Density-matrix bounds for HCPH⁻ as P–C–H1 bends, (8e, 8o)

The model geometry is planar Cs, with these bond lengths in Å: C–P 1.70; C–H1 1.13; P–H2 1.47. Angles: H1–C–P 101°, H2–P–C 102°. Dihedral: H1–C–P–H2 180°. From there the angle P–C–H1 is set to θ = 75°, 90°, 105°, 120°, 135°, 150°, 165° and 180°, the two arms turning rigidly in the molecular plane. At each point H is the Coulomb Hamiltonian of 8 electrons in the 8 natural orbitals of a ¹A′ CASSCF/cc-pVDZ solution, with 8 inner orbitals (7 a′, 1 a″) kept full. This finite model is defined by its integrals in double precision, and its lower bounds say nothing about the continuum.

Orbitals at 105° (Cs labels; main atomic weights):
1 (a′): σ(C–H1, P–H2); P 3p 34%, H2 1s 29%, C 2p 17%
2 (a′): σ(C–H1); C 2p 37%, H1 1s 28%, P 3p 15%
3 (a′): σ(C–P); C 2p 41%, P 3p 41%
4 (a″): π(C–P); P 3p 65%, C 2p 34%
5 (a″): π*(C–P); C 2p 64%, P 3p 34%
6 (a′): σ*(C–P); P 3p 32%, C 2p 24%, C 2s 19%
7 (a′): σ*(P–H2); P 3p 45%, H2 1s 37%
8 (a′): σ*(C–H1); C 2p 38%, H1 1s 37%

E(θ) is H's lowest singlet eigenvalue, in millihartree (mEh) from −379.659 hartree. The correlation energy will mean its depth below the restricted Hartree–Fock solution of H that is reached from Φ, the closed-shell determinant of these orbitals with most weight in that state. How do the lower bounds hold up along this path, and do MP2 or coupled cluster fall below them?

Energy bounds are rounded outwards (lower ones down, upper ones up), and MP2, CCSD and CCSD(T) energies towards E. The bounds' gaps, and the percentages that follow, come from the printed numbers.

⟨H⟩ is linear in the one- and two-electron density matrices (the moments), so its minimum under conditions that every state obeys is a lower bound, here certified in interval arithmetic. The minimizing moments are called the optimum. With annihilators a, occupations n = a†a and their total N, ⟨B†B⟩ ≥ 0 for any linear combination B of monomials aa (D), a†a† (Q) or a†a (G). For aaa (T1) or a†aa (T2), the three-electron terms cancel in ⟨B†B + BB†⟩ ≥ 0. The moments are spin-invariant, and obey the sum rules ⟨X(N − 8)⟩ = ⟨XS_z⟩ = 0 for X = 1 or a†a.

Full CI gives the trial state Ψ (¹A′), which is numerically exact, so the gaps below are the lower bounds' own slack.
θ | natural occupations | weight of Φ | correlation energy | E ≤
75° | 1.98 1.97 1.97 1.93 0.07 0.03 0.03 0.02 | 0.93 | 88.0 | −66.431
90° | 1.98 1.97 1.97 1.93 0.07 0.03 0.02 0.02 | 0.93 | 86.8 | −84.372
105° | 1.98 1.97 1.97 1.93 0.07 0.03 0.02 0.02 | 0.93 | 86.3 | −87.960
120° | 1.98 1.97 1.97 1.93 0.07 0.03 0.02 0.02 | 0.93 | 86.4 | −81.636
135° | 1.98 1.97 1.97 1.93 0.07 0.03 0.02 0.02 | 0.93 | 86.7 | −69.296
150° | 1.98 1.97 1.97 1.93 0.07 0.03 0.02 0.02 | 0.93 | 86.9 | −55.153
165° | 1.98 1.98 1.96 1.93 0.08 0.04 0.02 0.02 | 0.92 | 86.4 | −43.858
180° | 1.98 1.98 1.96 1.92 0.08 0.04 0.02 0.02 | 0.92 | 84.8 | −39.587

Lower bounds, with each gap as a share of the correlation energy:
θ | DQ | DQG | DQG+T1 | DQG+T1+T2
75° | −589 (594%) | −74.85 (9.6%) | −69.13 (3.1%) | −66.780 (0.40%)
90° | −668 (672%) | −92.75 (9.7%) | −86.76 (2.8%) | −84.693 (0.37%)
105° | −715 (727%) | −96.64 (10%) | −90.27 (2.7%) | −88.275 (0.37%)
120° | −730 (750%) | −90.74 (11%) | −83.98 (2.7%) | −81.950 (0.36%)
135° | −729 (761%) | −78.82 (11%) | −71.71 (2.8%) | −69.615 (0.37%)
150° | −713 (757%) | −65.03 (11%) | −57.64 (2.9%) | −55.477 (0.37%)
165° | −674 (729%) | −54.05 (12%) | −46.37 (2.9%) | −44.179 (0.37%)
180° | −610 (673%) | −49.86 (12%) | −42.08 (2.9%) | −39.890 (0.36%)
mean seconds | 0.3 | 0.5 | 0.9 | 7.3

Next is the DQG optimum, uncertified. An eigenvalue is the least value of a condition's mean square over B with coefficients of norm 1 (– if above −10⁻⁵).
θ | DQG gap | largest difference from Ψ's occupations | T1 eigenvalue | T2 eigenvalue | gap closed by T1
75° | 8.419 | 0.012 | −0.0067 | −0.011 | 68%
90° | 8.378 | 0.012 | −0.0067 | −0.011 | 71%
105° | 8.68 | 0.012 | −0.0072 | −0.011 | 73%
120° | 9.104 | 0.012 | −0.0076 | −0.011 | 74%
135° | 9.524 | 0.013 | −0.0082 | −0.012 | 75%
150° | 9.877 | 0.014 | −0.0086 | −0.013 | 75%
165° | 10.192 | 0.015 | −0.0087 | −0.014 | 75%
180° | 10.273 | 0.015 | −0.0083 | −0.014 | 76%

At 105°, Ψ has the leading weights |22220000⟩ 0.929, |22202000⟩ 0.025, |22111100⟩ 0.0090 (digits are occupations of that point's natural orbitals, in order). The DQG optimum violates T1, for example on orbitals 2 [σ(C–H1)], 4 [π(C–P)] and 5 [π*(C–P)]. For B = a₅↑a₄↑a₂↑ (braces are anticommutators), {B†, B} = n₂↑n₄↑n₅↑ + (1−n₂↑)(1−n₄↑)(1−n₅↑) = 1 − n₂↑ − n₄↑ − n₅↑ + n₂↑n₄↑ + n₂↑n₅↑ + n₄↑n₅↑ has the mean 0.0008 in Ψ, but −0.0018 in that optimum. Alone, this inequality gives E ≥ −96.60, closing 0.5% of the gap.

That optimum also violates T2, for example on orbitals 3 [σ(C–P)], 4 [π(C–P)], 5 [π*(C–P)] and 6 [σ*(C–P)]. Take B₁ = a†₄↓a₆↓a₄↑ and B₂ = a†₃↑a₅↑a₄↑.
rounded mean of | Ψ | DQG
{B₁†, B₁} = n₄↑(1−n₄↓)n₆↓ + (1−n₄↑)n₄↓(1−n₆↓) = n₄↓ − n₄↑n₄↓ + n₄↑n₆↓ − n₄↓n₆↓ | 0.0064 | 0.0050
{B₂†, B₂} = (1−n₃↑)n₄↑n₅↑ + n₃↑(1−n₄↑)(1−n₅↑) | 0.0016 | 0.0000
{B₁†, B₂} = −[n₄↑ + (1−n₄↑)]a†₃↑a†₆↓a₅↑a₄↓ = −a†₃↑a†₆↓a₅↑a₄↓ | 0.0015 | 0.0027
In the last column B₂ has a mean square of about zero, which by Cauchy–Schwarz leaves no room for such a cross term. For B = B₁ − 2B₂, ⟨B†B + BB†⟩ = 0.0050 + 4×0.0000 − 4×0.0027 = −0.0058, against 0.0068 in Ψ. Alone, this 2×2 block gives E ≥ −96.62, closing 0.2% of the gap.

At 180°, where the DQG gap is largest in mEh, Ψ has the leading weights |22220000⟩ 0.924, |22202000⟩ 0.028, |22111100⟩ 0.011. The DQG optimum violates T2, for example on orbitals 1 [σ(C–H1, P–H2)], 3 [σ(C–P)], 4 [π(C–P)], 5 [π*(C–P)] and 6 [σ*(C–P, C–H, P–H)]. Take B₁ = a†₆↓a₅↑a₃↑, B₂ = a†₁↓a₄↑a₃↑ and B₃ = a†₃↓a₄↑a₃↑.
rounded mean of | Ψ | DQG
{B₁†, B₁} = n₃↑n₅↑(1−n₆↓) + (1−n₃↑)(1−n₅↑)n₆↓ = n₆↓ + n₃↑n₅↑ − n₃↑n₆↓ − n₅↑n₆↓ | 0.0358 | 0.0386
{B₂†, B₂} = (1−n₁↓)n₃↑n₄↑ + n₁↓(1−n₃↑)(1−n₄↑) | 0.0111 | 0.0069
{B₃†, B₃} = n₃↑(1−n₃↓)n₄↑ + (1−n₃↑)n₃↓(1−n₄↑) | 0.0063 | 0.0039
{B₁†, B₂} = [n₃↑ + (1−n₃↑)]a†₁↓a†₅↑a₆↓a₄↑ = a†₁↓a†₅↑a₆↓a₄↑ | 0.0007 | 0.0006
{B₁†, B₃} = [n₃↑ + (1−n₃↑)]a†₃↓a†₅↑a₆↓a₄↑ = a†₃↓a†₅↑a₆↓a₄↑ | 0.0102 | 0.0124
{B₂†, B₃} = −[n₃↑n₄↑ − (1−n₃↑)(1−n₄↑)]a†₃↓a₁↓ = (1 − n₃↑ − n₄↑)a†₃↓a₁↓ | −0.0017 | −0.0040
For B = B₁ − B₂ − 3B₃, the last column gives ⟨B†B + BB†⟩ = 0.0386 + 0.0069 + 9×0.0039 − 2×0.0006 − 6×0.0124 − 6×0.0040 = −0.0190, against 0.0308 in Ψ. Alone, this 3×3 block gives E ≥ −49.79, closing 0.7% of the gap.

That optimum also violates T1, for example on orbitals 2 [σ(C–H1)], 3 [σ(C–P)], 6 [σ*(C–P, C–H, P–H)], 7 [σ*(C–H1, P–H2)] and 8 [σ*(C–P, C–H1)]. Take B₁ = a₈↑a₇↑a₃↑ and B₂ = a₇↑a₆↑a₂↑.
rounded mean of | Ψ | DQG
{B₁†, B₁} = n₃↑n₇↑n₈↑ + (1−n₃↑)(1−n₇↑)(1−n₈↑) = 1 − n₃↑ − n₇↑ − n₈↑ + n₃↑n₇↑ + n₃↑n₈↑ + n₇↑n₈↑ | 0.0145 | 0.0176
{B₂†, B₂} = n₂↑n₆↑n₇↑ + (1−n₂↑)(1−n₆↑)(1−n₇↑) | 0.0051 | 0.0012
{B₁†, B₂} = −[n₇↑ + (1−n₇↑)]a†₃↑a†₈↑a₆↑a₂↑ = −a†₃↑a†₈↑a₆↑a₂↑ | 0.0056 | 0.0074
In the last column the cross term's size exceeds the Cauchy–Schwarz limit √(0.0176×0.0012) = 0.0046. For B = B₁ − 2B₂, ⟨B†B + BB†⟩ = 0.0176 + 4×0.0012 − 4×0.0074 = −0.0072, against 0.0125 in Ψ. Alone, this 2×2 block gives E ≥ −49.83, closing 0.3% of the gap.

MP2, CCSD (iterated from the CISD amplitudes) and CCSD(T) are floating-point values for the same H, on the restricted Hartree–Fock solution that Φ relaxes to.
θ | HOMO–LUMO gap (hartree) | MP2 | CCSD | CCSD(T)
75° | 0.51 | −48.6 | −64.95 | −65.98
90° | 0.50 | −65.3 | −83.07 | −83.97
105° | 0.50 | −68.2 | −86.75 | −87.57
120° | 0.50 | −61.3 | −80.46 | −81.24
135° | 0.49 | −48.5 | −68.12 | −68.89
150° | 0.49 | −34.0 | −53.95 | −54.72
165° | 0.49 | −22.5 | −42.60 | −43.40
180° | 0.49 | −17.8 | −38.28 | −39.12
All the values shown lie above the upper bounds, and so above E.

One point's lower bound and another's upper bound enclose E(180°) − E(105°), which the trial energies put at 48.373.
conditions | at least | at most | width over that
DQG | −49.86 − (−87.960) = 38.1 | −39.587 − (−96.64) = 57.053 | 39%
DQG+T1 | −42.08 − (−87.960) = 45.88 | −39.587 − (−90.27) = 50.683 | 9.9%
DQG+T1+T2 | −39.890 − (−87.960) = 48.07 | −39.587 − (−88.275) = 48.688 | 1.3%
DQG+T1 proves that 105° is the lowest of these points in this orbital space, whereas DQG cannot rule out 90° or 120°.